Effective mass along ∇x from the ground state's density, in a centred rectangular lattice with plane group c2mm

In the infinite continuum, H = −∇² + (∇²√ρ)/√ρ has ground state √ρ, where

ρ = 1 − 0.5 C₁ − 0.35 C₂
C₁ = cos x cos y
C₂ = cos 3x cos y

The coordinates are the phases of the reciprocal basis vectors, in which ∇² = ∂x² + 1.5∂y². For small k along ∇x the lowest band is φ|k|². Bound φ = m/m*, which is also a mean-field condensate's superfluid fraction at this density.

Bounds are rounded outwards (lower ones down, upper ones up). Percentages come from the printed numbers.

For periodic u, the state √ρ exp(iκ(x + u)) has energy κ²J, where J = ⟨ρ|∇(x + u)|²⟩ is a mean over the cell. The best u is exact to order κ², so φ = min J. Term by term, 0.15 ≤ ρ ≤ 1.85, so φ ≥ 0.15. By Cauchy–Schwarz, any conserved current also gives a lower bound. A uniform one gives φ ≥ 1/⟨1/ρ⟩ ≥ 0.85, and straight streamlines (Leggett) the mean of each line's harmonic mean, φ ≥ 0.86. At fixed x, ρ averages to 1, so no u(x) improves on φ ≤ 1.

Any u has a residual r = ∇·ρ∇(x + u), and correcting it would lower J by exactly ⟨r (−∇·ρ∇)⁻¹ r⟩. Replacing ρ there by its extremes puts the minimum between J − R/0.15 and J − R/1.85, where R = ⟨r (−∇²)⁻¹ r⟩. These eight waves are needed, with −∇²f = tf:

wave | t | mean square
f₁ = sin x cos y | 2.5 | 1/4
f₂ = sin 3x cos y | 10.5 | 1/4
f₃ = sin 2x | 4 | 1/2
f₄ = sin 2x cos 2y | 10 | 1/4
f₅ = sin 4x | 16 | 1/2
f₆ = sin 4x cos 2y | 22 | 1/4
f₇ = sin 6x | 36 | 1/2
f₈ = sin 6x cos 2y | 42 | 1/4

∇x·∇C₁ = −f₁ and ∇x·∇C₂ = −3 f₂. So u = 0 has r = 0.5 f₁ + 1.05 f₂ and R = 0.5²×(1/4)/2.5 + 1.05²×(1/4)/10.5 ≈ 0.05125, giving 0.658 ≤ φ ≤ 0.973, which gains nothing from below. Next vary u in f₁ and f₂.

−∇·(C₁∇f₁) = (1/2) f₃ + (5/4) f₄
−∇·(C₂∇f₁) = (1/2) f₃ − (1/4) f₄ + f₅ + (7/4) f₆
−∇·(C₁∇f₂) = (3/2) f₃ + (9/4) f₄ + 3 f₅ + (15/4) f₆
−∇·(C₂∇f₂) = (9/2) f₇ + (21/4) f₈

With coefficients c₁ and c₂, J = 1 − 0.25 c₁ − 0.525 c₂ + 0.625 c₁² + 2.625 c₂². Near its minimum, u = 0.2 f₁ + 0.1 f₂ has J ≈ 0.9488 and
r = 0.16 f₃ + 0.22 f₄ + 0.22 f₅ + 0.31 f₆ + 0.1575 f₇ + 0.18375 f₈.
Then R ≈ 0.00756 (its largest parts being 42% from f₃, 20% from f₅ and 16% from f₄), so 0.898 ≤ φ ≤ 0.945. The best u has the symmetry of ∇x·∇ρ, and all such waves up to a cutoff give:

symmetrized waves in u | J ≤ | φ ≥ | φ ≤ | width/(1 − φ) | time
4 with t ≤ 10.5 | 0.944 | 0.917 | 0.942 | 40% | 9 ms
9 with t ≤ 26.5 | 0.9400 | 0.9310 | 0.9392 | 13% | 0.8 ms
21 with t ≤ 62.5 | 0.9381 | 0.9366 | 0.9380 | 2.2% | 1 ms
47 with t ≤ 146.5 | 0.937676 | 0.937570 | 0.937667 | 0.16% | 1 ms
104 with t ≤ 324 | 0.9376445 | 0.9376413 | 0.9376442 | 0.0047% | 9 ms
229 with t ≤ 708 | 0.93764349 | 0.93764346 | 0.93764349 | 4.8×10⁻⁵% | 2 ms

So 1.06650343 ≤ m*/m ≤ 1.06650347. Second order in ρ − 1 gives 1 − 0.05125, which is provably too high, by about 18% of 1 − φ. Along ∇y, φ lies in [0.9545, 0.9546], so that direction is lighter.

Changing the modulation gives:

ρ | second order | certified φ
1 − 0.25 C₁ − 0.175 C₂ | 0.9872 | [0.9866, 0.9867]
1 − 0.35 C₂ | 0.9738 | [0.9731, 0.9732]
1 − 0.5 C₁ | 0.9750 | [0.9742, 0.9743]